Weighted Anderson clusters for a spin-(½, ½, 1) Heisenberg strip with three sites, one triangle and six squares per cell

Each cell n ∈ ℤ has spins aₙ, bₙ and cₙ of lengths ½, ½ and 1 (ħ = 1), and

H = Σₙ [0.5 (aₙ·bₙ + bₙ·cₙ + cₙ·aₙ₊₁) + aₙ·cₙ + aₙ·bₙ₊₁ + bₙ·cₙ₊₁ + cₙ·aₙ₊₂].

Bound the ground-state energy per cell, e, by sharing each coupling among its copies in a finite cluster, equally and then optimally.

Gaps come from the printed, rounded bounds.

If the translates of K add up to H, then e is at least K's lowest level. All bounds are verified and rounded outwards. On the consecutive sites c₁, a₂, b₂, c₂, a₃, b₃, c₃ (written c₁…c₃), equal shares give

K = (1/4) (a₂·b₂ + a₃·b₃ + b₂·c₂ + b₃·c₃ + c₁·a₂ + c₂·a₃) + (1/2) (a₂·c₂ + a₃·c₃) + a₂·b₃ + b₂·c₃ + c₁·a₃.

The lowest sectors of K begin at −2.906 for total spin 0 (13 multiplets), −3.101 for 1 (30), −3.2162 for 2 (29) and −1.727 for 3 (17). So e ≥ −3.217.

The lowest multiplet has ⟨a₂·b₂⟩ = 0.02 and ⟨a₃·b₃⟩ = −0.15; ⟨b₂·c₂⟩ = −0.31 and ⟨b₃·c₃⟩ = 0.14; ⟨a₂·c₂⟩ = −0.494 and ⟨a₃·c₃⟩ = −0.456; ⟨c₁·a₂⟩ = −0.34 and ⟨c₂·a₃⟩ = −0.43. To first order, moving part of a positive coupling to a copy with a higher mean raises the level. Optimizing and rounding gives

K = 0.4 a₂·b₂ + 0.1 a₃·b₃ + 0.15 b₂·c₂ + 0.35 b₃·c₃ + 0.4 a₂·c₂ + 0.6 a₃·c₃ + a₂·b₃ + b₂·c₃ + 0.35 c₁·a₂ + 0.15 c₂·a₃ + c₁·a₃.

The lowest sectors of K begin at −3.015 for total spin 0, −3.156 for 1, −3.1674 for 2 and −1.799 for 3. So e ≥ −3.168. This cluster's −3.166 in the table below uses the shares before rounding.

Matrix-product states of bond dimension χ give e ≤ −1.895 (χ = 2), −2.166 (χ = 4), −2.417 (χ = 8), −2.487 (χ = 16), −2.518 (χ = 32) and −2.527 (χ = 48). For 7 of the 14 clusters tried, picked by their results, the table has the lower bound with equal shares, that level's total spin, and the bound with optimized shares. A gap is the distance to −2.527 as a fraction of |e| ≈ 2.527.

cluster | spins | states | equal shares | total spin | gap | optimized | gap | time
c₁…c₃ | 7 | 432 | −3.217 | 2 | 27% | −3.166 | 25% | 0.1 s
b₁…c₃ | 8 | 864 | −3.234 | 3/2 | 28% | −3.142 | 24% | 0.1 s
a₁…c₃ | 9 | 1728 | −3.062 | 0 | 21% | −2.797 | 11% | 0.3 s
b₁…a₄ | 9 | 1728 | −3.238 | 1 | 28% | −3.122 | 24% | 0.2 s
c₁…b₄ | 9 | 1728 | −3.101 | 2 | 23% | −2.907 | 15% | 0.2 s
c₁…c₄ | 10 | 5184 | −2.881 | 1 | 14% | −2.765 | 9.4% | 0.7 s
b₁…c₄ | 11 | 10368 | −2.842 | 3/2 | 12% | −2.729 | 8.0% | 1 s

So −2.729 ≤ e ≤ −2.527. The lower bound comes from the row b₁…c₄, by a separate certificate that is not printed. Optimized, a₁…c₃ already beats the −2.842 of eleven spins with equal shares. On a₁…c₃ optimizing gains 0.265. With the rest kept equal, reweighting aₙ·bₙ, bₙ·cₙ and cₙ·aₙ₊₁ alone recovers 34% of the unrounded gain; aₙ·cₙ, aₙ·bₙ₊₁ and bₙ·cₙ₊₁ alone, 61% (separate gains need not add up).

On b₁…c₄, the rounded shares below, listed from left to right, prove e ≥ −2.730. This cluster's −2.729 in the table above uses the shares before rounding. At the optimum, some state of the lowest level gives all copies of a term one mean. The means are uncertified.

term | copies' means at equal shares | new shares | common mean at the optimum | trial state
aₙ·bₙ | 0.09, −0.07, −0.19 | 0.14, 0.44, −0.08 | −0.043 | 0.025
bₙ·cₙ | −0.59, −0.36, −0.12, −0.04 | −0.07, 0.09, 0.38, 0.1 | −0.360 | −0.388
aₙ·cₙ | −0.62, −0.47, −0.47 | 0.3, 0.39, 0.31 | −0.446 | −0.538
aₙ·bₙ₊₁ | −0.24, −0.39 | 0.61, 0.39 | −0.267 | −0.089
bₙ·cₙ₊₁ | −0.81, −0.94, −0.85 | 0.25, 0.12, 0.63 | −0.828 | −0.844
cₙ·aₙ₊₁ | −0.64, −0.41, −0.46 | 0.03, 0.35, 0.12 | −0.476 | −0.563
cₙ·aₙ₊₂ | −0.74, −0.71 | 0.46, 0.54 | −0.748 | −0.594

Periodic rings have the uncertified energies per cell −2.4603 for 3 cells (above [−2.729, −2.527]) and −2.4189 for 4 (above).

With coupling J on aₙ·cₙ, aₙ·bₙ₊₁, bₙ·cₙ₊₁ and cₙ·aₙ₊₂, the cluster c₁…c₃ has these rounded best shares. The upper bounds use χ ≤ 16.

J | equal-share bound | shares of aₙ·bₙ | bₙ·cₙ | aₙ·cₙ | cₙ·aₙ₊₁ | e ≥ | e ≤
0.25 | −1.265 | 0.3, 0.2 | 0.35, 0.15 | 0.1, 0.15 | 0.15, 0.35 | −1.225 | −1.137
0.5 | −1.805 | 0.34, 0.16 | 0.26, 0.24 | 0.2, 0.3 | 0.26, 0.24 | −1.775 | −1.509
1.5 | −4.704 | 0.4, 0.1 | 0.1, 0.4 | 0.6, 0.9 | 0.4, 0.1 | −4.638 | −3.513
2 | −6.205 | 0.4, 0.1 | 0.1, 0.4 | 0.8, 1.2 | 0.4, 0.1 | −6.135 | −4.558